Sum-rule bounds on the π polarizability of thiazolo[5,4-d]thiazole

Thiazolo[5,4-d]thiazole, C₄H₂N₂S₂, has the SMILES c1nc2scnc2s1, whose order numbers its heavy atoms. It is held planar, with these (y, z) in Å and their images under (y, z) → (−y, −z): C1 (−0.23, 2.16), N2 (−1.23, 1.31), C3 (−0.69, 0.05), S4 (−1.36, −1.51). Hydrogens lie on the outer bisectors, with C–H = 1.09 Å. Ĥ is the Coulomb Hamiltonian of 10 π electrons (62 more are frozen) in 8 orbitals: π₁² π₂² π₃² π₄² π₅² of Hartree–Fock (RHF) in cc-pVDZ, and the 3 virtual π combinations closest to the STO-3G space. Its rounded integrals define a finite-basis problem, not the continuum one. Energies are in Eh, with totals counted from E(RHF) = −1056.576 Eh. The Fock levels are π₁ −0.616 (20% each on C3 and C7), π₂ −0.520 (20% each on C1 and C5), π₃ −0.441 (30% each on S4 and S8), π₄ −0.364 (31% each on S4 and S8), π₅ −0.325 (25% each on C3 and C7), π₆ 0.164 (25% each on C1 and C5), π₇ 0.254 (21% each on C1 and C5) and π₈ 0.332 (30% each on C3 and C7). Percentages are uncertified weights of orbitals on atoms and, below, of vectors in excitations i → a of the RHF determinant (only the largest are listed).

ψ is the lowest of 600 ¹Ag states (in C₂h). An excited state n, at ω above it, has strength s = |⟨n|Y|ψ⟩|², where Y sums the electrons' coordinates. Bound α_yy = 2Σs/ω, and likewise α_zz, in atomic units, from the sums m_k = Σsωᵏ, which are expectation values in ψ, and a sharp floor under ω. Bounds are rounded outwards. Widths are taken from the printed bounds; other table entries, intermediate steps and diagnostics use unrounded values.

Y takes ψ into 576 excited ¹Bu states, as 32% π₄ → π₆, 27% π₃ → π₇ and 14% π₅ → π₈. The lowest (44% π₄ → π₆) has ω ≥ Δ = 0.287. Both ψ and Δ come from an untimed diagonalization, and are then verified. The sums are m₀ = 6.24572, m₁ = 2.75744, m₂ = 1.30163 and m₃ = 0.660928. Putting every ω at Δ gives Unsöld's α_yy ≤ 2m₀/Δ = 12.491/0.287 ≈ 43.6. The mean is a₁ = m₁/m₀ = 0.44149, so by convexity α_yy ≥ 12.491/0.44149 ≈ 28.2. With the variance b₁² = m₂/m₀ − a₁² ≈ 0.01349, the worst case is a 2×2 matrix with elements a₁, b₁ and a* that has one level at Δ. That needs a* = 0.287 + 0.01349/(0.44149 − 0.287) ≈ 0.3743, so α_yy ≤ 12.491/(0.44149 − 0.01349/0.3743) ≈ 30.9. From m₃ the true element is a₂ ≈ 0.5826, and 12.491/(0.44149 − 0.01349/0.5826) ≈ 29.85 is a lower bound again. In general the sums through m_2k fix k Lanczos steps, and α_yy = 2m₀/(a₁ − b₁²/(a₂ − b₂²/…)). As the derivatives of 1/ω alternate in sign, this is too low when cut off after a_k (Gauss), and too high when closed by the a* that puts a pole at Δ (Radau):
k | a_k | b_k | a* | α_yy ≥ | ≤ | width/middle
1 | 0.4415 | 0.1161 | 0.3743 | 28.2 | 30.9 | 9.1%
2 | 0.5826 | 0.2678 | 0.6314 | 29.85 | 30.27 | 1.4%
3 | 0.9240 | 0.3777 | 0.7745 | 30.115 | 30.193 | 0.26%
4 | 1.122 | 0.4473 | 0.8628 | 30.164 | 30.181 | 0.056%
5 | 1.255 | 0.5931 | 1.184 | 30.1742 | 30.1783 | 0.014%

The 5 steps take 1 ms. At k = 2, Gauss puts the rounded strengths 4.744 at 0.376 and 1.501 at 0.648, and Radau 1.626 at 0.287, 4.424 at 0.478 and 0.196 at 0.890. The uncertified spectrum's main lines are 1.25 at 0.288 (44% π₄ → π₆), 1.99 at 0.401 (37% π₅ → π₈) and 0.752 at 0.454 (61% π₃ → π₇). Radau's pole at Δ gives 37% of its bound, and the real level 29% of α_yy. The upper side has 22% of the unrounded slack. The oscillator strengths sum to 2m₁ = 5.51, against 10 active electrons.

Z takes ψ into 576 excited ¹Bu states, as 37% π₅ → π₆, 23% π₄ → π₆ and 19% π₄ → π₈. The lowest (44% π₄ → π₆) has ω ≥ Δ = 0.287. Here m₀ = 5.631, so α_zz ≤ 11.26/0.287 ≈ 39.3, and then:
k | a_k | b_k | a* | α_zz ≥ | ≤ | width/middle
1 | 0.3988 | 0.09650 | 0.3703 | 28.2 | 30.2 | 6.8%
2 | 0.7078 | 0.3190 | 0.5884 | 29.20 | 29.53 | 1.1%
3 | 0.8942 | 0.3447 | 0.6757 | 29.394 | 29.454 | 0.20%

By each table's last row, the difference α_yy − α_zz lies in [0.7202, 0.7843], and its sign is settled at k = 2. At a frequency ν < 0.287, 2/ω becomes 1/(ω − ν) + 1/(ω + ν). At k = 5, the ν² coefficient of α_yy lies in [211.14, 211.91], and α_yy(ν) in:
ν | k = 1 | k = 2 | k = 5
0.086 | [29.4, 32.8] | [31.33, 32.01] | [31.842, 31.855]
0.17 | [33.2, 41.1] | [36.6, 39.1] | [38.39, 38.51]
0.26 | [43.3, 107.6] | [53.8, 90.0] | [72.5, 81.2]